Thermal correlation of the spin-½ Heisenberg antiferromagnet in a field on the sawtooth chain at T = 10

The infinite sawtooth chain has sites A and B in each cell (x). The bonds are A–A(1), A–B, A–B(−1) and their translates, where a bare letter means cell 0. Each site has Pauli matrices σ = (X, Y, Z), and H is the sum of σᵢ·σⱼ over bonds and −2 Zᵢ over sites. Bound ⟨Z₁Z₂⟩, where spin 1 is on A and spin 2 is on A(1), in any equilibrium state at temperature T = 10 that has all of H's symmetries.

Bounds are rounded outwards (lower ones down, upper ones up), unless marked "about". Gaps come from the printed numbers.

In equilibrium no local operator a can lower the free energy, which gives the energy–entropy balance ⟨a†[H,a]⟩/T ≥ ⟨a†a⟩ ln(⟨a†a⟩/⟨aa†⟩). The right side is convex, and so at least its tangent (1 + t)⟨a†a⟩ − c⟨aa†⟩ whenever c ≥ eᵗ.

Number the nearby sites 3 = A(−1), 4 = B, 5 = B(−1), 6 = A(2), 7 = B(1). Then [H, X₁] = −2iZ₁Y₂ − 2iZ₁Y₃ + 2iY₁Z₂ + 2iY₁Z₃ − 2iZ₁Y₄ + 2iY₁Z₄ − 2iZ₁Y₅ + 2iY₁Z₅ − 4iY₁ and [H, Z₁] = −2iY₁X₂ − 2iY₁X₃ + 2iX₁Y₂ + 2iX₁Y₃ − 2iY₁X₄ + 2iX₁Y₄ − 2iY₁X₅ + 2iX₁Y₅, and so on. Symmetry, with complex conjugation, reduces the averages needed below to m₁ = ⟨Z₁Z₂⟩, m₂ = ⟨X₁X₂⟩, m₃ = ⟨X₁X₄⟩, m₄ = ⟨Z₁Z₄⟩, m₅ = ⟨Z₂Z₃⟩, m₆ = ⟨Z₂Z₅⟩, m₇ = ⟨X₂X₃⟩, m₈ = ⟨X₂X₅⟩, m₉ = ⟨Z₁⟩, m₁₀ = ⟨Z₄⟩, m₁₁ = ⟨X₁X₂Z₃⟩, m₁₂ = ⟨X₁Z₂X₄⟩, m₁₃ = ⟨Z₁Z₂Z₃⟩, m₁₄ = ⟨X₁Z₂X₅⟩, m₁₅ = ⟨Z₁Z₂Z₅⟩ and m₁₆ = ⟨Z₁Z₂Z₄⟩. Each inequality is scaled to whole numbers.

For a lower bound:
a = X₂ + iZ₁Y₂ has ⟨a†a⟩ = 2 − 2m₁, ⟨aa†⟩ = 2 + 2m₁ and ⟨a†[H,a]⟩ = 4 − 8m₁ − 16m₂ − 16m₃ − 4m₄ + 4m₅ + 4m₆, and with t = 1, c = 11/4 gives 19 + 87m₁ − 16m₂ − 16m₃ − 4m₄ + 4m₅ + 4m₆ ≥ 0.
a = X₂ − X₁ − iY₁Z₂ + iZ₁Y₂ has ⟨a†a⟩ = 4 − 4m₁ − 8m₂, ⟨aa†⟩ = 4 + 4m₁ and ⟨a†[H,a]⟩ = 16 − 24m₁ − 48m₂ − 16m₃ − 8m₄ + 8m₅ + 8m₆ + 16m₇ + 16m₈, and with t = 1, c = 11/4 gives 23 + 83m₁ + 56m₂ − 8m₃ − 4m₄ + 4m₅ + 4m₆ + 8m₇ + 8m₈ ≥ 0.
The positive operator (1 + Z₂Z₄)(1 + Z₁Z₄) gives 1 + m₁ + 2m₄ ≥ 0.
The positive operator (1 + X₂X₄)(1 + X₁X₄) gives 1 + m₂ + 2m₃ ≥ 0.
Added with weights 7, 1, 15, 56, these make 227 + 707m₁ − 8m₃ − 2m₄ + 32m₅ + 32m₆ + 8m₇ + 8m₈ ≥ 0. As no m exceeds 1 in size, m₁ ≥ −317/707, about −0.448.

For an upper bound:
a = X₂ + iY₂ − Z₁X₂ − iZ₁Y₂ has ⟨a†a⟩ = 4 + 4m₁ − 8m₉, ⟨aa†⟩ = 4 − 4m₁ and ⟨a†[H,a]⟩ = −24 − 32m₁ − 16m₂ − 32m₃ − 24m₄ − 8m₅ − 8m₆ + 56m₉ + 16m₁₀ + 16m₁₁ + 16m₁₂ + 8m₁₃ + 16m₁₄ + 8m₁₅ + 8m₁₆, and with t = 1/4, c = 9/7 gives −79 − 467m₁ − 56m₂ − 112m₃ − 84m₄ − 28m₅ − 28m₆ + 546m₉ + 56m₁₀ + 56m₁₁ + 56m₁₂ + 28m₁₃ + 56m₁₄ + 28m₁₅ + 28m₁₆ ≥ 0.
a = X₂ − iY₂ + Z₁X₂ − iZ₁Y₂ has ⟨a†a⟩ = 4 + 4m₁ + 8m₉, ⟨aa†⟩ = 4 − 4m₁ and ⟨a†[H,a]⟩ = 8 − 16m₂ − 32m₃ − 24m₄ − 8m₅ − 8m₆ + 8m₉ − 16m₁₀ − 16m₁₁ − 16m₁₂ − 8m₁₃ − 16m₁₄ − 8m₁₅ − 8m₁₆, and with t = 1, c = 11/4 gives 19 − 95m₁ − 8m₂ − 16m₃ − 12m₄ − 4m₅ − 4m₆ − 76m₉ − 8m₁₀ − 8m₁₁ − 8m₁₂ − 4m₁₃ − 8m₁₄ − 4m₁₅ − 4m₁₆ ≥ 0.
The positive operator (1 + Z₂Z₃)(1 − Z₁Z₃) gives 1 − 2m₁ + m₅ ≥ 0.
The positive operator (1 + Z₂Z₄)(1 + Z₁Z₄) gives 1 + m₁ + 2m₄ ≥ 0.
The positive operator (1 + X₂X₄)(1 + X₁X₄) gives 1 + m₂ + 2m₃ ≥ 0.
Added with weights 1, 7, 55, 82, 109, these make 300 − 1160m₁ − 3m₂ − 6m₃ − 4m₄ − m₅ − 56m₆ + 14m₉ ≥ 0. As no m exceeds 1 in size, m₁ ≤ 48/145, about 0.331.

Imposing this for every a on k connected sites, at 12 equally spaced t up to ±1.1, with stationarity and positive density matrices on k + 1 sites, is a semidefinite program. Gaps are relative to the size of a 14-site cluster's uncertified −0.075.
k | shapes of k sites | unknown averages | m₁ ≥ | m₁ ≤ | gap | time
1 | 2 | 6 | −1.000 | 1.000 | 2667% | 0.1 s
2 | 2 | 25 | −0.268 | 0.068 | 448% | 0.3 s
3 | 4 | 106 | −0.152 | −0.007 | 193% | 8 s

At k = 3, the range is [−1.000, 1.000] without the balance inequalities, [−0.285, 0.023] with only the negative t, [−0.154, −0.002] with only the positive t, and [−0.155, −0.006] with four t up to ±0.9. Leaving out stationarity changes neither end by as much as 0.001. At other temperatures, with the t spaced to suit, it is [−0.028, −0.018] at T = 40, [−0.062, −0.023] at T = 20, [−0.376, 0.069] at T = 5 and [−0.704, 0.174] at T = 5/2.